Quantum bond vibrations in a C₁₄H₁₂⁻ skeleton with one four-membered ring and one seven-membered ring

In a Su–Schrieffer–Heeger model without Coulomb terms, 15 π electrons in all, each of spin ½, move on 14 carbon atoms, bonded along 1–2–3–4–5–6–7–8–9–10–11–12–13–7, 3–14, 5–8. The one-electron matrix h has −t on each of the 15 bonds, and each t is the coordinate of its own untruncated oscillator, with the potential (t − 1)²/κ and the quantum ω. In units of an unstrained bond's hopping, κ = 1 and ω = 0.1. Enclose the ground energy E, counted from the free oscillators' zero-point energy.

Bounds are rounded outwards (lower ones down, upper ones up), and both terms of a bond's energy are rounded so as to lower it. The tables' gaps come from the printed numbers.

At t = 1, det(x + h) = (x² − x − 1)(x¹² + x¹¹ − 13x¹⁰ − 12x⁹ + 58x⁸ + 46x⁷ − 109x⁶ − 65x⁵ + 86x⁴ + 31x³ − 24x² − 3x + 1). The occupied Hückel levels are −2.436, −1.903, −1.618, −1.310, −0.897, −0.559, −0.171, 0.265, the last singly, which before rounding give −17.525. A Lewis structure that doubles 1–2, 3–14, 4–5, 6–7, 8–9, 10–11, at t = 2, gives E ≤ −6·3 = −18.

At any geometry the electrons' energy is at least −tr|X| + μ, with X = h − μ, and tr|X| ≤ tr(A + XA⁻¹X)/2 for every matrix A > 0. That is quadratic in the t's, so H lies above a set of softened harmonic oscillators. For μ = 0 and a diagonal A, each atom adds −A/2. A bond gains −ct², with c the mean of 1/A on its two atoms, and its ground energy is −c/(1 − κc) + (ω/2)(√(1 − κc) − 1).
A = 2.5, as in McClelland's bound, gives E ≥ −14·1.25 − 15(0.6667 + 0.0113) = −27.67. Better, take A = 1.9 on the two atoms with one bond, 2.4 on the eight atoms with two bonds and 2.8 on the four atoms with three bonds:
one bond of type 1–2: c = 215/456, 1 − κc = 241/456, energy −0.8922 − 0.0137
one bond of type 1–3: c = 235/532, 1 − κc = 297/532, energy −0.7913 − 0.0127
four bonds of type 2–2: c = 5/12, 1 − κc = 7/12, energy −0.7143 − 0.0119
seven bonds of type 2–3: c = 65/168, 1 − κc = 103/168, energy −0.6311 − 0.0109
two bonds of type 3–3: c = 5/14, 1 − κc = 9/14, energy −0.5556 − 0.01
So E ≥ −(2·1.9 + 8·2.4 + 4·2.8)/2 − 1·0.9059 − 1·0.804 − 4·0.7262 − 7·0.642 − 2·0.5656 = −27.3399.

From above, relaxing the bonds to t = 1 + κp, with p the bond order, moves the levels to −3.69, −3.01, −2.57, −2.21, −1.66, −1.02, −0.44, 0.50, at an elastic cost of 5.634. From the unrounded levels, that determinant gives E ≤ −23.056, and mixing in states with one phonon and one electron–hole pair gives E ≤ −23.126 (40 ms). The tables give upper minus lower bound relative to the upper bound's gain over Hückel, here 5.601. The choice A = |X|, with μ at the Fermi level, makes the inequality exact at one geometry, but here μ lies on the half-filled level, so |X| is singular. The first two rows are worked above, and the last bound is a separate certificate with a full matrix A.
A | E ≥ | gap
a number | −27.67 | 81%
by number of bonds | −27.3399 | 75%
optimized (40 ms) | −23.636 | 9.1%

The optimized A leaves frequencies of 0.17, 0.21, 0.27, 0.31, 0.37, 0.46, 0.54, 0.59, 0.60, 0.66, 0.70, 0.71, 0.75, 0.78, 0.80 times ω. Against the determinant it loses 0.580, 39% of that in the potential's minimum and 61% in zero-point energy, while the phonon admixture gains 0.070. Uncertified:
bonds | relaxed t | mean t in the lower bound
1–2 | 1.95 | 1.94
2–3 | 1.30 | 1.31
3–4 | 1.46 | 1.45
3–14 | 1.81 | 1.80
4–5 | 1.68 | 1.67
5–6 | 1.42 | 1.43
5–8 | 1.42 | 1.38
6–7 | 1.71 | 1.67
7–8 | 1.18 | 1.23
7–13 | 1.56 | 1.54
8–9 | 1.75 | 1.72
9–10 | 1.53 | 1.54
10–11 | 1.69 | 1.67
11–12 | 1.58 | 1.57
12–13 | 1.67 | 1.67

one change | range of relaxed t | E ≥, optimized A | E ≤ | gap
ω = 0.03 | as above | −23.378 | −23.078 | 5.4%
ω = 0.3 | as above | −24.279 | −23.243 | 18%
ω = 0.5 | as above | −24.845 | −23.340 | 26%
ω = 1 | as above | −26.102 | −23.532 | 43%
κ = 0.1 | 1.03 to 1.09 | −18.179 | −18.080 | 18%
κ = 0.2 | 1.05 to 1.18 | −18.791 | −18.635 | 14%
κ = 0.3 | 1.08 to 1.28 | −19.397 | −19.192 | 12%
κ = 1.2 | 1.19 to 2.15 | −24.866 | −24.264 | 8.9%
κ = 1.5 | 1.20 to 2.44 | −26.739 | −25.982 | 9.0%